Boundary terms in a cluster bound for the infinite-U Hubbard model on the Lieb lattice at n = 1/2

Spin-½ electrons move on an infinite two-dimensional lattice with sites A, B and C in each cell, and the operators c are projected so that no site is doubly occupied. Each cell's bonds, with the far end's cell offset in brackets, are A–B, A–C, B–A(1,0), C–A(0,1). Coordination numbers are 4 for A, and 2 for B and C.

  H = −Σ_bonds t T_ij,

with T_ij = Σ_σ (c†_iσ c_jσ + h.c.) and n_i = n_i↑ + n_i↓. Here t = 1. There are n = 1/2 electrons per site, or 3/2 per cell, and e is the ground-state energy per site.

Take the cluster B01 B02 C10 A11 B11 C11 A12 B12, with sites numbered 1 to 8 in that order. Sites are named by position, so B10 is site B of cell (1,0). Which equalities between the means of equivalent operators raise its lower bound on e most, once the weights of H's own terms are optimized?

Bounds are rounded outwards (lower ones down, upper ones up). Gaps and percentages come from the printed numbers.

Averaging a ground state over the lattice's symmetries keeps its energy and gives equivalent terms equal means. The equivalent sites are B ~ C. So if a cluster operator h has the same total coefficient, for each type of term, as one cell of H − μ Σ n_i, then 3e − 1.5μ = ⟨h⟩, which is at least the lowest level λ of h over all sectors of particle number and Sᶻ. Each bound has its own best μ, and a cluster's means refer to a mixture of the lowest states of h with the right density. The cluster has the bonds 14 27 34 45 46 67 78. Equal weights give
  h = −(4/7)(T_14 + T_27 + T_34 + T_45 + T_46 + T_67 + T_78) − μ[0.5(n_4 + n_7) + (1/3)(n_1 + n_2 + n_3 + n_5 + n_6 + n_8)],
and e ≥ −0.8134 at μ ≈ −0.06. The largest sector has 560 states. Some of the means that should agree are (uncertified)
  T_14 0.624, T_27 0.669, T_34 0.624, T_46 0.471, T_67 0.589;
  n_1 0.449, n_2 0.576, n_3 0.449, n_6 0.501.
The optimized weights, at μ = 0.32, round to
  h = −2.58(T_14 + T_34 + T_45)/3 − 0.15(T_27 + T_78)/2 − 1.07 T_46 − 0.2 T_67 − 0.34 n_4 + 0.02 n_7 − 0.59(n_1 + n_3 + n_5)/3 + 0.02(n_2 + n_8)/2 − 0.07 n_6.
With 0, 1, 2, … electrons the lowest levels are about 0.00, −2.09, −2.68, −2.812, −2.813, −2.813, −2.765, −2.56, −0.96. The proved minimum gives e ≥ [−2.8132 + 0.32 × 1.5]/3 ≥ −0.7778. A separate certificate, not shown, has less rounded coefficients, and its own minimum over all particle numbers gives −0.7777.

Upper bounds come from trial states. Uncorrelated sites, filled at random, have energy 0. A Fermi sea with one fixed spin direction on each site (a net spin of 0.25 per site) gives e ≤ −0.6387. Separate strips holding 15/16 of the bonds, in matrix-product states of bond dimension 120, give e ≤ −0.6571. A gap is the distance from a lower bound to −0.6571, relative to the energy 0.6571 gained over the uncorrelated sites.

If operators F and G are equivalent in the lattice, a multiple of F − G may be added to h, and the best one forces ⟨F⟩ = ⟨G⟩. Below, operators are averaged over the permutations generated by (2 8) and (1 5). We write S_i for the spin at i and S_ij = ½ c†_i σ c_j + h.c. (σ being the Pauli matrices). For the five types of operator whose means disagree most, among simple ones on up to three orbitals, imposing just the most violated relation gives
  T_28 − T_36, with mean 0.346: e ≥ −0.7767;
  n_7 T_28 − n_4 T_36, with mean 0.274: e ≥ −0.7766;
  n_6 T_28 − n_1 T_36, with mean 0.222: e ≥ −0.7765;
  T_13 − T_16, with mean 0.209: e ≥ −0.7755;
  S_6·S_34 − S_2·S_78, with mean 0.173: e ≥ −0.7761.
Each step below makes such trials and keeps the best, reoptimizing all coefficients. An arrow is a translation, and ~ another symmetry.
step | F | G | their sites | ⟨F⟩, ⟨G⟩ before | both after | lower bound | its rise as a share of the starting gap
1 | T_13 | T_16 | B01 C10 ~ B01 C11 | 0.524, 0.315 | 0.399 | −0.7755 | 1.8%
2 | S_4·S_36 | S_7·S_28 | A11 C10 C11 ~ A12 B02 B12 | −0.134, −0.267 | −0.154 | −0.7726 | 2.4%
3 | T_15 | T_28 | B01 B11 → B02 B12 | 0.581, 0.166 | 0.411 | −0.7710 | 1.3%
4 | n_7 T_16 | n_4 T_26 | A12 B01 C11 ~ A11 B02 C11 | 0.254, 0.124 | 0.180 | −0.7653 | 4.7%
5 | S_3·S_46 | S_2·S_78 | C10 A11 C11 ~ B02 A12 B12 | −0.118, −0.211 | −0.160 | −0.7630 | 1.9%
6 | T_13 | T_26 | B01 C10 → B02 C11 | 0.315, 0.280 | 0.304 | −0.7622 | 0.7%
7 | S_1·S_36 | S_6·S_28 | B01 C10 C11 ~ C11 B02 B12 | −0.031, −0.068 | −0.041 | −0.7614 | 0.7%
8 | S_2·S_68 | S_1·S_35 | B02 C11 B12 → B01 C10 B11 | −0.064, −0.104 | −0.081 | −0.7609 | 0.4%
9 | S_7·S_26 | S_4·S_13 | A12 B02 C11 → A11 B01 C10 | −0.131, −0.157 | −0.149 | −0.7598 | 0.9%
10 | S_2·S_8 | S_1·S_5 | B02 B12 → B01 B11 | −0.086, −0.161 | −0.133 | −0.7593 | 0.4%
11 | n_3 T_46 | n_2 T_78 | C10 A11 C11 ~ B02 A12 B12 | 0.273, 0.255 | 0.271 | −0.7591 | 0.2%
12 | S_7·S_24 | S_4·S_17 | A12 B02 A11 ~ A11 B01 A12 | −0.048, −0.066 | −0.056 | −0.7585 | 0.5%

At step 2 the largest mismatch, 0.353 between T_28 and T_36, would have gained 0.0011, against 0.0029 for the one kept.

Optimizing the weights of H's terms imposes 8 relations and gives −0.7777. Whole families add to that:
family | more relations | lower bound | share of that gap closed
+ S_k·S_ij | 39 | −0.7582 | 16%
+ n_k T_ij | 39 | −0.7608 | 14%
+ n_k S_i·S_j | 39 | −0.7631 | 12%
+ T_ij | 5 | −0.7647 | 11%
+ S_i·S_j | 9 | −0.7685 | 7.6%
+ n_i n_j | 9 | −0.7728 | 4.1%
+ n_k n_i n_j | 13 | −0.7730 | 3.9%
+ the families on up to two orbitals together | 23 | −0.7617 | 13%
The single families' largest mismatches at the optimized weights are S_6·S_34 −0.083 against S_2·S_78 −0.256; n_7 T_28 0.378 against n_4 T_36 0.104; n_2 S_6·S_7 −0.0002 against n_6 S_2·S_7 −0.041; T_28 0.661 against T_36 0.315; S_6·S_7 −0.028 against S_2·S_7 −0.141; n_3 n_6 0.218 against n_2 n_8 0.159; n_3 n_4 n_6 0.050 against n_2 n_7 n_8 0.003.

Result: −0.7582 ≤ e ≤ −0.6571, a gap of 15%. The lower bound comes from adding the family S_k·S_ij, by a separate certificate that is not shown. The best mean-field energy found, −0.6387, is too high by 0.0184 to 0.1195.